Quantum Max Cut on a tree with 13 vertices

On 13 qubits, hᵢⱼ = (1 − SWAPᵢⱼ)/2 projects on a singlet. Bound the top eigenvalue λ of Σ hᵢⱼ over the 12 edges 1–2, 2–3, 3–4, 4–5, 5–6, 6–7, 6–12, 7–8, 9–10, 10–11, 10–12, 12–13.

Bounds are rounded outwards (lower ones down, upper ones up). Percentages come from the printed bounds, and the share of λ that the matching achieves is rounded down.

Any state's score bounds λ from below. A maximum cut, {1,3,5,7,9,11,12} | {2,4,6,8,10,13}, takes every edge, and scores 12/2 as a product state. Singlets on the matching 1–2, 3–4, 5–6, 7–8, 10–11, 12–13 leave 1/4 on the other edges, and score 6 + 6/4 = 7.5.

From above, a star of d edges has Σh ≤ (d+1)/2, so the positive parts of 2⟨h⟩ − 1 form a fractional matching. Its dual, yᵢ + yⱼ ≥ 1 with y = 1 on {1,3,5,7,10,12} (0 elsewhere), gives λ ≤ (12 + 6)/2 = 9.

Squares of Hermitian operators are nonnegative, and expand by h² = h and {hᵢⱼ, hᵢₖ} = (hᵢⱼ + hᵢₖ − hⱼₖ)/2.
  (3 − 2(h₁,₂ + h₂,₃))² = 9 − 6(h₁,₂ + h₂,₃) − 2h₁,₃, weight 150
  (4 − 3h₃,₄ − 2h₄,₅)² = 16 − 12h₃,₄ − 9h₄,₅ − 3h₃,₅, weight 75
  (5 − 3h₄,₅ − 4h₅,₆)² = 25 − 15h₄,₅ − 18h₅,₆ − 6h₄,₆, weight 15
  (3 − 2h₅,₆ − (h₆,₇ + h₆,₁₂))² = 9 − 6h₅,₆ − 3.5(h₆,₇ + h₆,₁₂) − (h₅,₇ + h₅,₁₂) − 0.5h₇,₁₂, weight 103
  (5 − 2h₆,₇ − 4h₇,₈)² = 25 − 12h₆,₇ − 20h₇,₈ − 4h₆,₈, weight 45
  (7 − 4(h₉,₁₀ + h₁₀,₁₁) − 2h₁₀,₁₂)² = 49 − 28(h₉,₁₀ + h₁₀,₁₁) − 16h₁₀,₁₂ − 8h₉,₁₁ − 4(h₉,₁₂ + h₁₁,₁₂), weight 32
  (8 − 3h₆,₁₂ − 2h₁₀,₁₂ − 6h₁₂,₁₃)² = 64 − 27h₆,₁₂ − 19h₁₀,₁₂ − 45h₁₂,₁₃ − 3h₆,₁₀ − 9h₆,₁₃ − 6h₁₀,₁₃, weight 20
The weighted sum is ≥ 0, with constant 150×9 + 75×16 + 15×25 + 103×9 + 45×25 + 32×49 + 20×64 = 7825. Dropping non-edges, each coefficient of −h should reach 900:
  1–2: 150×6 = 900
  2–3: 150×6 = 900
  3–4: 75×12 = 900
  4–5: 75×9 + 15×15 = 900
  5–6: 15×18 + 103×6 = 888, short by 12
  6–7: 103×3.5 + 45×12 = 900.5
  6–12: 103×3.5 + 20×27 = 900.5
  7–8: 45×20 = 900
  9–10, 10–11: 32×28 = 896, short by 4 each
  10–12: 32×16 + 20×19 = 892, short by 8
  12–13: 20×45 = 900
Since h ≤ 1, λ ≤ (7825 + 28)/900 < 8.7256.

Diagonalization certifies 8.3461 ≤ λ ≤ 8.3462. Measured from the lower end, the stars are 7.8% off and these squares 4.5%. At level k of a hierarchy, a semidefinite program finds the best sum of squares of degree-k polynomials in Paulis or swaps:
  Pauli level 1 (67 moments): λ ≤ 12.0001, 44% off
  swap level 1 (1662 moments, 1 s): λ ≤ 8.4067, 0.73% off
  Pauli level 2 (1662 moments, 2 s): λ ≤ 8.3567, 0.13% off

Uncertified ⟨h⟩ at swap level 1 (in brackets, the top eigenstate), for one edge of each symmetry class: 0.88 (0.91) on 1–2, 0.57 (0.54) on 2–3, 0.80 (0.82) on 3–4, 0.62 (0.59) on 4–5, 0.78 (0.78) on 5–6, 0.52 (0.51) on 6–7, 0.55 (0.50) on 6–12, 0.91 (0.92) on 7–8, 0.72 (0.72) on 9–10, 0.49 (0.46) on 10–12, 0.84 (0.87) on 12–13. The relaxation puts 4.012 on the 10 pairs within {1…5}, where a total spin ≥ 1/2 allows (5 − 1)(5 + 3)/8 = 4. That constraint alone gives 8.4054, closing 2% of the gap.

By the printed squares alone, the matching achieves 7.5/8.7256 ≥ 85.9% of λ.